Casimir bounds for spins 1 on a hexagonal antiprism

All 12 sites have spin s = 1. H = Σ J Sᵢ·Sⱼ over 24 bonds:
J = 1 on the path 1–2–…–12, 1–6, 1–7, 1–8, 2–8, 2–9, 3–9, 3–10, 4–10, 4–11, 5–11, 5–12, 6–12, 7–12
Bound E₀, the lowest of its 531,441 energies, by splitting H into solvable pieces.

Bounds are rounded outwards (lower ones down, upper ones up). Gaps, the slack and its shares come from the printed numbers.

If H is a sum of pieces, E₀ is at least the sum of their lowest eigenvalues. S(A) sums the spins on the sites A, so S(A)² = Σ s(s+1) + 2Σ Sᵢ·Sⱼ. Two such spins of sizes a and b, coupled to c (written a ⊗ b → c), have S(A)·S(B) = [c(c+1) − a(a+1) − b(b+1)]/2. Images are under the 24 symmetries generated by (1 2)(3 6)(4 5)(7 9)(10 12), (1 6 5 4 3 2)(7 12 11 10 9 8) and (1 7 6 12 5 11 4 10 3 9 2 8).

Minimizing each bond, E₀ ≥ −24×1×(1 + 1) = −48. That would need S₁·S(2,6,7,8) = −4×2 = −8, below its minimum −5.

A star is a site with some of its neighbours. A linear program shares the couplings among stars:
  0.5 S₁·S(2,6,7,8) ≥ −0.5×1×(4 + 1) = −2.5 [12 images]
Pairs in several pieces get their full J: 2×0.5 = 1 on 1–2, 1–7 (and pairs equivalent by symmetry). So E₀ ≥ −12×2.5 = −30. No weights do better: ⟨Sᵢ·Sⱼ⟩ = −1.5 on 1–2, 1–6, 2–3, 3–4, 4–5, 5–6, 7–8, 7–12, 8–9, 9–10, 10–11, 11–12; −1 on 1–7, 1–8, 2–8, 2–9, 3–9, 3–10, 4–10, 4–11, 5–11, 5–12, 6–7, 6–12 obeys all such inequalities at this energy. But it makes S(1,2,8)² = 6 + 2×(−1.5 − 2×1) = −1, below its minimum 0.

Adding triangles:
  0.25 S₁·S(2,6) ≥ −0.25×1×(2 + 1) = −0.75 [12 images]
  0.25 S(1,2,8)² ≥ 0 [12 images]
Pairs in several pieces get their full J: 0.5 + 2×0.25 = 1 on 1–2; 2×0.5 = 1 on 1–7 (and pairs equivalent by symmetry). Subtract the squares' s(s+1) terms, 9×2 = 18. So E₀ ≥ −12×0.75 − 18 = −27. Bicliques such as S(1,7)·S(6,8) gain nothing.

S(A)², S(B)² and S(A)·S(B) commute, so mixed pieces are solvable too, bonded or not:
  −0.038 S₁·S(3,7,8,9,12) + 0.01 S(3,7,8,9,12)² is least at 1 ⊗ 1 → 2: −0.038×1 + 0.01×2 = −0.018 [24 images]
  −0.04 S(1,2,8)·S(3,4,10) + 0.015 S(1,2,8)² + 0.015 S(3,4,10)² is least at 3 ⊗ 3 → 6: −0.04×9 + 0.015×12 + 0.015×12 = 0 [12 images]
  −0.002 S(1,7)·S(2,5,9,12) + 0.002 S(1,7)² is least at 2 ⊗ 4 → 6: −0.002×8 + 0.002×6 = −0.004 [12 images]
  0.37 S₁·S(2,6,7,8) + 0.062 S(2,6,7,8)² is least at 1 ⊗ 2 → 1: 0.37×(−3) + 0.062×6 = −0.738 [12 images]
  −0.004 S₁·S₃ ≥ −0.004×1×1 = −0.004 [12 images]
  −0.048 S₁·S₉ ≥ −0.048×1×1 = −0.048 [12 images]
Pairs in several pieces get their full J: 2×0.37 + 0.124 + 2×0.03 + 6×0.02 − 2×0.002 − 0.04 = 1 on 1–2; 0.124 + 4×0.02 − 2×0.002 − 0.004 − 2×0.038 − 3×0.04 = 0 on 1–3; 4×0.02 − 2×0.04 = 0 on 1–4, 1–10; 2×0.37 + 2×0.124 + 4×0.03 + 2×0.02 + 0.004 − 4×0.038 = 1 on 1–7; 2×0.124 + 2×0.02 − 4×0.002 − 4×0.038 − 2×0.04 − 0.048 = 0 on 1–9 (and pairs equivalent by symmetry). Subtract the squares' s(s+1) terms, 5.304×2 = 10.608. So E₀ ≥ −24×0.018 − 12×0.004 − 12×0.738 − 12×0.004 − 12×0.048 − 10.608 = −20.568.

Any state's mean energy bounds E₀ from above. A collinear state with 2, 4, 6, 7, 9, 11 down frustrates 1–8, 2–9, 3–10, 4–11, 5–12, 6–7 and gives −18×1 + 6×1 = −12. In a coupled state Sᵢ acts as gᵢS(A) (projection theorem), with g = 1 at first. Joining A to B adds the energy K times the product S(A)·S(B), where K = Σ J gᵢgⱼ over the bonds between them:
  Align S(1,5) to 2: g = 1/2.
  Align S(2,4) to 2: g = 1/2.
  Align S(7,9) to 2: g = 1/2.
  Align S(10,12) to 2: g = 1/2.
  S(7,9) with S₈, 2 ⊗ 1 → 1: product (2 − 6 − 2)/2 = −3, K = 2×1×(1/2) = 1, energy −3; g scales by (6 − 3)/2 = 3/2 and −1/2.
  S(1,5) with S₆, 2 ⊗ 1 → 1: product (2 − 6 − 2)/2 = −3, K = 2×1×(1/2) = 1, energy −3; g scales by (6 − 3)/2 = 3/2 and −1/2.
  S(7,8,9) with S(10,12), 1 ⊗ 2 → 1: product (2 − 2 − 6)/2 = −3, K = 2×1×(1/2)×(3/4) = 0.75, energy −2.25; g scales by (2 − 3)/2 = −1/2 and 3/2.
  S(2,4) with S₃, 2 ⊗ 1 → 1: product (2 − 6 − 2)/2 = −3, K = 2×1×(1/2) = 1, energy −3; g scales by (6 − 3)/2 = 3/2 and −1/2.
  S(7,8,9,10,12) with S₁₁, 1 ⊗ 1 → 0: product (0 − 2 − 2)/2 = −2, K = 2×1×(3/4) = 1.5, energy −3.
  S(1,5,6) with S(2,3,4), 1 ⊗ 1 → 0: product (0 − 2 − 2)/2 = −2, K = 2×1×(3/4)×(3/4) = 1.125, energy −2.25.
So E₀ ≤ −4×3 − 2×2.25 = −16.5, with S = 0.

method | certified E₀ | relative gap to −17.985
24 bonds | ≥ −48.000 | 167%
+ 132 stars | ≥ −30.000 | 67%
+ 12 triangles | ≥ −27.000 | 50%
+ 12 bicliques | ≥ −27.000 | 50%
84 pieces as above | ≥ −20.568 | 14%
best mixed pieces found on pairs, ≤ 6 connected sites, stars or bicliques (<0.1 s) | ≥ −20.450 | 14%
SDP, ⟨O†O⟩ ≥ 0 for O linear in the spins (6 moments, <0.1 s) | ≥ −24.001 | 33%
SDP, O quadratic (126 moments, 0.2 s) | ≥ −18.649 | 3.7%
collinear | ≤ −12.000 | 33%
coupled | ≤ −16.500 | 8.3%
matrix-product state (80 multiplets kept, S = 0, 1 s) | ≤ −17.985 | 0

Uncertified ⟨Sᵢ·Sⱼ⟩, averaged over images, in the matrix-product state (coupled state in brackets): −1.318 (−1.375) on 1–2, −0.181 (0.000) on 1–7. The last split's slack, −17.985 + 20.568 = 2.583, divides among its pieces by how far their means in that state (from unrounded correlations) exceed their minima:
piece | mean | minimum | share with images
−0.04 S(1,2,8)·S(3,4,10) + 0.015 S(1,2,8)² + 0.015 S(3,4,10)² | 0.065 | 0 | 30%
0.37 S₁·S(2,6,7,8) + 0.062 S(2,6,7,8)² | −0.684 | −0.738 | 25%
−0.038 S₁·S(3,7,8,9,12) + 0.01 S(3,7,8,9,12)² | 0.0044 | −0.018 | 21%
−0.048 S₁·S₉ | −0.011 | −0.048 | 17%
−0.002 S(1,7)·S(2,5,9,12) + 0.002 S(1,7)² | 0.008 | −0.004 | 6%
−0.004 S₁·S₃ | −0.003 | −0.004 | <0.5%
Rounding makes the shares total 99%.